Binary alloy on the lattice of corner-sharing octahedra, with V₁, V₂, V₂′ and V₃

The infinite lattice of corner-sharing octahedra consists of the integer points (x, y, z) with exactly one odd coordinate, with metric R² = x² + y² + z². Each site has an occupation n = 0 or 1, and H = Σ V nᵢnⱼ, counting each pair once, with couplings labelled by symmetry class. A solute atom has n = 1, and a host atom n = 0.

class | R² | example | pairs per site
1 | 2 | (1,0,0) to (0,1,0) | 4
2 | 4 | (0,1,0) to (2,1,0), ends share 2 class-1 neighbours | 2
2′ | 4 | (−1,0,0) to (1,0,0), ends share 4 class-1 neighbours | 1
3 | 6 | (2,1,0) to (0,0,1) | 8

Bound the least energy per site E₀ at each concentration θ from 0 to 1/2, for (V₁, V₂, V₂′, V₃) = (6, −2, −4, 1), (6, 1, −2, −2), (−4, 2, −1, 1), (12, −13, 9, 2), (3, 1, 1, 1) and (3, 1, −1, 1).

With spatial averages θ = ⟨n⟩ and P = ⟨nᵢnⱼ⟩, the energy per site is E = 4V₁P₁ + 2V₂P₂ + V₂′P₂′ + 8V₃P₃. An inequality that holds in every state of a small cluster can be averaged over all the cluster's symmetry images. That makes it a linear constraint on these moments in any configuration, periodic or not. Below, a, b, c, … are the values on a cluster's sites, in order, and brackets give the classes of their pairs. Coexisting domains of two structures attain the chord between their points (θ, E). Kanamori's method proves a chord to be E₀ by writing E minus the chord as a sum of nonnegative terms.

For (6, −2, −4, 1), E = 24P₁ − 4P₂ − 4P₂′ + 8P₃. A search of periodic cells suggests these structures, with moments (θ, P₁, P₂, P₂′, P₃):
I: the pure host; (0, 0, 0, 0, 0); E = 0
II: solute atoms only where z ≡ 1 mod 2 (3-site cell, space group P4/mmm); (1/3, 0, 1/3, 1/3, 0); E = −8/3
III: host atoms only where y ≡ 1 mod 2 (3-site cell, space group P4/mmm); (2/3, 1/3, 2/3, 2/3, 1/3); E = 16/3

On the pair a (0,1,0), b (2,1,0) [in class 2], L₁ = ⟨b(1−a)⟩ = θ − P₂ ≥ 0.
On (−1,0,0), (1,0,0) [in class 2′], L₂ = ⟨b(1−a)⟩ = θ − P₂′ ≥ 0.
Chord I–II is exact, as E + 8θ = 4L₁ + 4L₂ + 24P₁ + 8P₃ ≥ 0.
On the equilateral triangle a (1,2,0), b (0,0,1), c (2,1,2) [all pairs in class 3], the integer N = a+b+c has ⟨N⟩ = 3θ and ⟨N²⟩ = 3θ + 6P₃, so (N−1)(N−2) ≥ 0 gives L₃ = 1 − 3θ + 3P₃ ≥ 0.
On (1,0,0), (0,1,0), (0,0,1) [all pairs in class 1], (a+b+c−1)(a+b+c−2) ≥ 0 gives L₄ = 1 − 3θ + 3P₁ ≥ 0.
Chord II–III is exact, as E − (24θ − 32/3) = 4L₁ + 4L₂ + (8/3)L₃ + 8L₄ ≥ 0.

A linear program at fixed θ also bounds E₀, starting from the range that the one-site moment leaves each term alone (Fréchet's inequalities). At the θ of II these already give E₀ ≥ −8/3, which it attains. The L add nothing there.

For (6, 1, −2, −2), E = 24P₁ + 2P₂ − 2P₂′ − 16P₃. The candidates are:
I: θ = 0, E = 0
IV: solute atoms only at (2,1,0), (2,3,0), (0,0,1), (1,2,2), (3,2,2), (0,0,3), with periods (4,0,0), (0,4,0), (0,0,4) (24-site cell, space group Pm-3n); (1/4, 0, 0, 1/4, 1/8); E = −5/2
V: solute atoms only where 2x + z ≡ 0 mod 4 (6-site cell, space group P4₂/mmc); (1/3, 0, 1/6, 1/3, 1/6); E = −3
VI: solute atoms only at (0,1,0), (1,2,0), (0,3,0), (0,0,1), (1,2,2), (0,0,3), with periods (2,0,2), (2,0,−2), (0,4,0) (12-site cell, space group P4₂/mcm); (1/2, 1/6, 1/6, 1/2, 1/3); E = −2

On (2,1,0), (1,2,0), (0,0,1) [ab in class 1; ac, bc in 3], (a+b−c)(a+b−c−1) ≥ 0 gives L₅ = θ + P₁ − 2P₃ ≥ 0.
Chord I–IV is exact, as E + 10θ = 2L₂ + 8L₅ + 16P₁ + 2P₂ ≥ 0.
On the square a (1,0,0), b (0,1,0), c (2,1,0), d (1,2,0) [ab, ac, bd, cd in 1; ad, bc in 2], N = a+b+c+d has ⟨N⟩ = 4θ and ⟨N²⟩ = 4θ + 8P₁ + 4P₂, so (N−1)(N−2) ≥ 0 gives L₆ = 1 − 4θ + 4P₁ + 2P₂ ≥ 0.
Chord IV–V is exact, as E − (−6θ − 1) = 2L₂ + 8L₅ + L₆ + 12P₁ ≥ 0.
Chord V–VI is exact, as E − (6θ − 5) = 2L₂ + 4L₄ + 8L₅ + L₆ ≥ 0.
The formation energies E − 8θ are −9/2 (IV), −17/3 (V) and −6 (VI). At θ = 1/2 the linear program's bound, with Fréchet's inequalities always kept, drops from −2 to −4 without L₄, −14/3 without L₅ and −7/3 without L₆. No other single L matters there.

For (−4, 2, −1, 1), E = −16P₁ + 4P₂ − P₂′ + 8P₃. The candidates are:
I: θ = 0, E = 0
VII: solute atoms only at (1,0,0), (3,0,0), (0,1,0), (0,3,0), (0,0,1), (0,0,3), with periods (4,0,0), (0,4,0), (0,0,4) (24-site cell, space group Pm-3m); (1/4, 1/8, 0, 1/4, 0); E = −9/4
VIII: solute atoms only at (1,0,0), (0,1,0), (0,3,0), (0,0,1), (1,0,2), (0,0,3), with periods (2,0,2), (2,0,−2), (0,4,0) (12-site cell, space group P4/mmm); (1/2, 1/3, 1/6, 1/2, 1/6); E = −23/6

On (1,0,0), (2,1,0), (0,0,1) [ab, ac in 1; bc in 3], (b+c−a)(b+c−a−1) ≥ 0 gives L₇ = θ − 2P₁ + P₃ ≥ 0.
Chord I–VII is exact, as E + 9θ = L₂ + 8L₇ + 4P₂ ≥ 0.
On (1,0,0), (0,1,0), (2,1,0) [ab, ac in 1; bc in 2], (b+c−a)(b+c−a−1) ≥ 0 gives L₈ = θ − 2P₁ + P₂ ≥ 0.
On the tetrahedron a (2,1,0), b (0,0,1), c (0,2,1), d (2,1,2) [ad, bc in 2; ab, ac, bd, cd in 3], N = a+b+c+d has ⟨N⟩ = 4θ and ⟨N²⟩ = 4θ + 4P₂ + 8P₃, so (N−1)(N−2) ≥ 0 gives L₉ = 1 − 4θ + 2P₂ + 4P₃ ≥ 0.
Chord VII–VIII is exact, as E − (−(19/3)θ − 2/3) = L₂ + (16/3)L₇ + (8/3)L₈ + (2/3)L₉ ≥ 0.
The formation energies E + 5θ are −1 (VII) and −4/3 (VIII). At θ = 1/2 the linear program's bound drops from −23/6 to −31/6 without L₇ and −9/2 without L₈. No other single L matters there.

For (12, −13, 9, 2), E = 48P₁ − 26P₂ + 9P₂′ + 16P₃. The candidates are:
I: θ = 0, E = 0
IX: solute atoms only where z ≡ 1 mod 4 (6-site cell, space group P4/mmm); (1/6, 0, 1/6, 0, 0); E = −13/3
II: θ = 1/3, E = −17/3
X: solute atoms only at (1,0,0), (0,0,1), (1,0,2), with periods (2,0,0), (0,2,0), (0,0,4) (6-site cell, space group Pmmm); (1/2, 1/6, 1/2, 1/3, 1/6); E = 2/3

Chord I–IX is exact, as E + 26θ = 26L₁ + 48P₁ + 9P₂′ + 16P₃ ≥ 0.
On the regular octahedron a (0,0,−1), b (0,−1,0), c (−1,0,0), d (1,0,0), e (0,1,0), f (0,0,1) [ab, ac, ad, ae, bc, bd, bf, ce, cf, de, df, ef in 1; af, be, cd in 2′], N = a+b+c+d+e+f has ⟨N⟩ = 6θ and ⟨N²⟩ = 6θ + 24P₁ + 6P₂′, so (N−1)(N−2) ≥ 0 gives L₁₀ = 1 − 6θ + 12P₁ + 3P₂′ ≥ 0.
Chord IX–II is exact, as E − (−8θ − 3) = 26L₁ + 3L₁₀ + 12P₁ + 16P₃ ≥ 0.
On the sites of L₁₀, N = a+b+c+d+e+f has ⟨N⟩ = 6θ and ⟨N²⟩ = 6θ + 24P₁ + 6P₂′, so (N−2)(N−3) ≥ 0 gives L₁₁ = 1 − 4θ + 4P₁ + P₂′ ≥ 0.
Chord II–X is exact, as E − (38θ − 55/3) = 26L₁ + (16/3)L₃ + 4L₄ + 9L₁₁ ≥ 0.
The formation energies E − 47θ are −73/6 (IX), −64/3 (II) and −137/6 (X). At θ = 1/2 the linear program's bound drops from 2/3 to −2 without L₃, 1/6 without L₄ and −7/3 without L₁₁. No other single L matters there.

For (3, 1, 1, 1), E = 12P₁ + 2P₂ + P₂′ + 8P₃. The candidates are:
I: θ = 0, E = 0
XI: solute atoms only at (0,1,0), with periods (2,2,0), (2,0,2), (0,2,2) (6-site cell, space group I4/mmm); (1/6, 0, 0, 0, 0); E = 0
II: θ = 1/3, E = 1
XII: solute atoms only at (1,0,0), (0,0,1), (1,0,2), with periods (2,2,0), (2,0,2), (0,2,2) (6-site cell, space group Fmmm); (1/2, 1/6, 1/3, 1/3, 1/6); E = 13/3

Chord I–XI is exact, as E = 12P₁ + 2P₂ + P₂′ + 8P₃ ≥ 0.
On a (0,1,0), b (2,1,0), c (1,2,0), d (0,0,1), e (2,0,1), f (1,2,2) [ac, ad, bc, be in 1; ab, cf, de in 2; ae, af, bd, bf, cd, ce, df, ef in 3], N = a+b+c+d+e+f has ⟨N⟩ = 6θ and ⟨N²⟩ = 6θ + 8P₁ + 6P₂ + 16P₃, so (N−1)(N−2) ≥ 0 gives L₁₂ = 1 − 6θ + 4P₁ + 3P₂ + 8P₃ ≥ 0.
Chord XI–II is exact, as E − (6θ − 1) = (1/3)L₁₀ + (2/3)L₁₂ + (16/3)P₁ + (8/3)P₃ ≥ 0.
On the sites of L₁₂, N = a+b+c+d+e+f has ⟨N⟩ = 6θ and ⟨N²⟩ = 6θ + 8P₁ + 6P₂ + 16P₃, so (N−2)(N−3) ≥ 0 gives L₁₃ = 3 − 12θ + 4P₁ + 3P₂ + 8P₃ ≥ 0.
Chord II–XII is exact, as E − (20θ − 17/3) = (8/9)L₃ + (16/9)L₄ + L₁₁ + (2/3)L₁₃ ≥ 0.
The formation energies E − 23θ are −23/6 (XI), −20/3 (II) and −43/6 (XII).

For (3, 1, −1, 1), E = 12P₁ + 2P₂ − P₂′ + 8P₃. The candidates are:
I: θ = 0, E = 0
XIII: solute atoms only where y + z ≡ 0 mod 4 (6-site cell, space group P4/mmm); (1/6, 0, 0, 1/6, 0); E = −1/6
II: θ = 1/3, E = 1/3
XIV: solute atoms only at (1,0,0), (0,1,0), (0,1,2), with periods (2,0,0), (0,2,2), (0,2,−2) (6-site cell, space group Cmmm); (1/2, 1/6, 1/3, 1/2, 1/6); E = 7/2

Chord I–XIII is exact, as E + θ = L₂ + 12P₁ + 2P₂ + 8P₃ ≥ 0.
Chord XIII–II is exact, as E − (3θ − 2/3) = L₂ + (2/3)L₁₂ + (28/3)P₁ + (8/3)P₃ ≥ 0.
Chord II–XIV is exact, as E − (19θ − 6) = L₂ + (8/9)L₃ + (28/9)L₄ + (2/3)L₁₃ ≥ 0.
The formation energies E − 21θ are −11/3 (XIII), −20/3 (II) and −7 (XIV).

The searches whose results were kept took 0.05 s, with candidate clusters and inequalities already listed.